Exactly solvable pieces for the mixed-spin (1/2, 5/2) Heisenberg model on the anisotropic kagome lattice, J = (1, 1/4)

Spins 1/2 (A sites) and 5/2 (B sites) sit on the infinite anisotropic kagome lattice. Its 2D cell has three sites (A, B1, B2), and B1(0,1) is B1 shifted by (0,1) cells. Each cell's six bonds form two symmetry classes:
class 1, J₁ = 1: A–B1, A–B1(0,1), A–B2, A–B2(−1,1) (making a connected net)
class 2, J₂ = 1/4: B1–B2, B1–B2(−1,0) (making chains)
H = Σ J Sᵢ·Sⱼ counts each bond once, with ħ = 1. Bound the ground-state energy per site, e.

Decimal bounds are rounded outwards (lower ones down, upper ones up). Gaps and percentages come from the printed numbers.

Let cₖ be the mean of ⟨S·S⟩ over class k. The classes have 4/3 and 2/3 bonds per site, so e = (4/3)c₁ + (1/6)c₂. An operator inequality on a small piece, averaged over its symmetry copies, constrains c₁ and c₂ in any state. Minimizing e under such constraints gives a lower bound. A piece's sites are numbered as listed, and a sum of spins shares its letter with its quantum number.

Single bonds allow −7/4 ≤ c₁ ≤ 5/4 for spins 1/2 and 5/2 and −35/4 ≤ c₂ ≤ 25/4 for spins 5/2 and 5/2, so e ≥ −91/24, with the optimum c = (−7/4, −35/4).

Stars.
(a) On the four-arm star {A, B1, B2, B1(0,1), B2(−1,1)}, K = S₂+S₃+S₄+S₅ and T = S₁+K give S₁·K = (1/2)T(T+1) − (1/2)K(K+1) − 3/8, with minimum −11/2 at (K, T) = (10, 19/2) (next −5 at (9, 17/2), then −9/2 at (8, 15/2)). Its four bonds of class 1 give 4c₁ ≥ −11/2, which the last optimum's −7 violates.
(b) On the four-arm star {B1, A, A(0,−1), B2, B2(−1,0)}, K = S₂+S₃+S₄+S₅ and T = S₁+K give S₁·K = (1/2)T(T+1) − (1/2)K(K+1) − 35/8, with minimum −35/2 at (K, T) = (6, 7/2) (next −15 at (5, 5/2), then −13 at (6, 9/2)). Its bonds 1–2, 1–3 (class 1) and 1–4, 1–5 (class 2) give 2c₁ + 2c₂ ≥ −35/2, which the last optimum's −21 violates.
By (a) and (b), e = (7/24)(4c₁) + (1/12)(2c₁ + 2c₂) ≥ −77/48 − 35/24 = −49/16, now at c = (−11/8, −59/8).

Simplices.
(c) On the triangle {A, B1, B2}, T = S₁+S₂+S₃ gives S₁·S₂ + S₁·S₃ + S₂·S₃ = (1/2)T(T+1) − 73/8, with minimum −35/4 at T = 1/2 (next −29/4 at 3/2, then −19/4 at 5/2). Its bonds 1–2, 1–3 (class 1) and 2–3 (class 2) give 2c₁ + c₂ ≥ −35/4, which the last optimum's −81/8 violates.
By (a) and (c), e = (1/4)(4c₁) + (1/6)(2c₁ + c₂) ≥ −11/8 − 35/24 = −17/6, now at c = (−11/8, −6).

Pieces with weighted inner bonds.
(d) On the bow tie {A, B1, B2, B1(0,1), B2(−1,1)}, K = S₂+S₃, L = S₄+S₅, M = K+L and T = S₁+M give 4S₁·M + S₄·S₅ + S₂·S₃ = 2T(T+1) − 2M(M+1) + (1/2)L(L+1) + (1/2)K(K+1) − 19, with minimum −43/2 at (K, L, M, T) = (1, 1, 2, 3/2), (1, 2, 3, 5/2) and (2, 2, 4, 7/2) (next −41/2), up to swapping like groups of sites. Its bonds 1–2, 1–3, 1–4, 1–5 (class 1) and 2–3, 4–5 (class 2), counted with their weights, give 16c₁ + 2c₂ ≥ −43/2, which the last optimum's −34 violates.
By (d), e = (1/12)(16c₁ + 2c₂) ≥ −43/24, now at c = (−73/148, −1007/148).

Trial states give upper bounds.
Point the spins in a plane, with A at 0°, B1 at 115°, B2 at 245° in every cell. Then c₁ = (5/4)cos 115° and c₂ = (25/4)cos 130°, so e ≤ −1.3739.
Put B2 down and A and B1 up in every cell. Then 2 of 4 and 2 of 2 bonds are antiparallel, so c = (0, −25/4) and e ≤ −25/24 < −1.0416.
On each antiparallel bond of class 1, with i up and j down, now apply exp(−2iθ SˣᵢSʸⱼ), and write s = sin θ, u = cos θ. These gates commute, and a partner of spin S shortens a site's mean spin by u^(2S). Summing 2S over a site's partners gives m = 10 (A), 0 (B1) and 2 (B2). With g = uᵐ⁻¹, a gated bond's ⟨S·S⟩ is multiplied by gᵢgⱼ + s(gᵢ + gⱼ), and any other's by u^(2S) for each partner that its ends don't share:
  c₁ = −(5/8)su − (5/8)su⁹
  c₂ = −(25/4)u²
At s = 0.32, c ≈ (−0.3125, −5.61) and e ≤ −1.3516.
Or isolate the two-arm star {B1(0,1), A, A(0,1)} and the two-arm star {B1, B2, B2(−1,0)}, repeated by (1,1) and (1,−1). Rotation-averaged ground states make all other bonds vanish. On {B1(0,1), A, A(0,1)}, K = S₂+S₃ and T = S₁+K give S₁·K = (1/2)T(T+1) − (1/2)K(K+1) − 35/8, with minimum −7/2 at (K, T) = (1, 3/2). On {B1, B2, B2(−1,0)}, K = S₂+S₃ and T = S₁+K give (1/4)S₁·K = (1/8)T(T+1) − (1/8)K(K+1) − 35/32, with minimum −15/4 at (K, T) = (5, 5/2). So e ≤ (−7/2 − 15/4)/6 = −29/24 < −1.2083.

Each row keeps the pieces above it, except in the last column. Gaps run from the exact fractions above to the −1.3739 of the coplanar state, relative to its magnitude.
pieces added | inequalities kept for these pieces (the strongest for each left side) | e ≥ | gap | e ≥ from these and single bonds
single bonds | 4 | −3.7917 | 176% | −3.7917
stars | 5 | −3.0625 | 123% | −3.0625
simplices | 1 | −2.8334 | 106% | −3.2084
pieces with weighted inner bonds | 25 | −1.7917 | 30% | −1.7917
The last column also rests on:
  for simplices, e = c₁ + (1/6)(2c₁ + c₂) ≥ −7/4 − 35/24 = −77/24
Of the inequalities kept in all rows together, 27 aren't printed above, as no bound in the table needs them.

So −1.7917 ≤ e ≤ −1.3739. With e ≤ −1.3739, the inequalities above force −1.375 ≤ c₁ ≤ 0.064; c₂ ≤ 2.757.

Varying J₂ alone also uses:
  11c₁ + 12c₂ ≥ −365/4, from weights 6 (1–2, 1–3, 1–4) and 5 (3–4) on the tailed triangle {B1, B2(−1,0), A, B2}
  24c₁ + 2c₂ ≥ −53/2, from weights 6 (1–2, 1–3, 1–4, 1–5) and 1 (2–3, 4–5) on the bow tie {A, B1, B2, B1(0,1), B2(−1,1)}
  32c₁ + 2c₂ ≥ −67/2, from weights 8 (1–2, 1–3, 1–4, 1–5) and 1 (2–3, 4–5) on the bow tie {A, B1, B2, B1(0,1), B2(−1,1)}
  22c₁ + 12c₂ ≥ −185/2, from weights 6 (1–2, 1–3, 1–4, 1–5) and 5 (2–3, 4–5) on the bow tie {B1, A, B2, A(0,−1), B2(−1,0)}
  40c₁ + 2c₂ ≥ −85/2, from weights 10 (1–2, 1–3, 1–4, 1–5) and 1 (2–3, 4–5) on the bow tie {A, B1, B2, B1(0,1), B2(−1,1)}
The bound is then a broken line:
J₂ | optimal c | e ≥
0 to 1/10 | (−11/8, 25/4) | −11/6 + (25/6)J₂
1/10 to 1/8 | (−9/8, 5/4) | −3/2 + (5/6)J₂
1/8 to 1/6 | (−7/8, −11/4) | −7/6 − (11/6)J₂
1/6 to 1/4 | (−5/8, −23/4) | −5/6 − (23/6)J₂
1/4 to 12/11 | (−73/148, −1007/148) | −73/111 − (1007/222)J₂
12/11 to 2 | (−5/44, −15/2) | −5/33 − 5J₂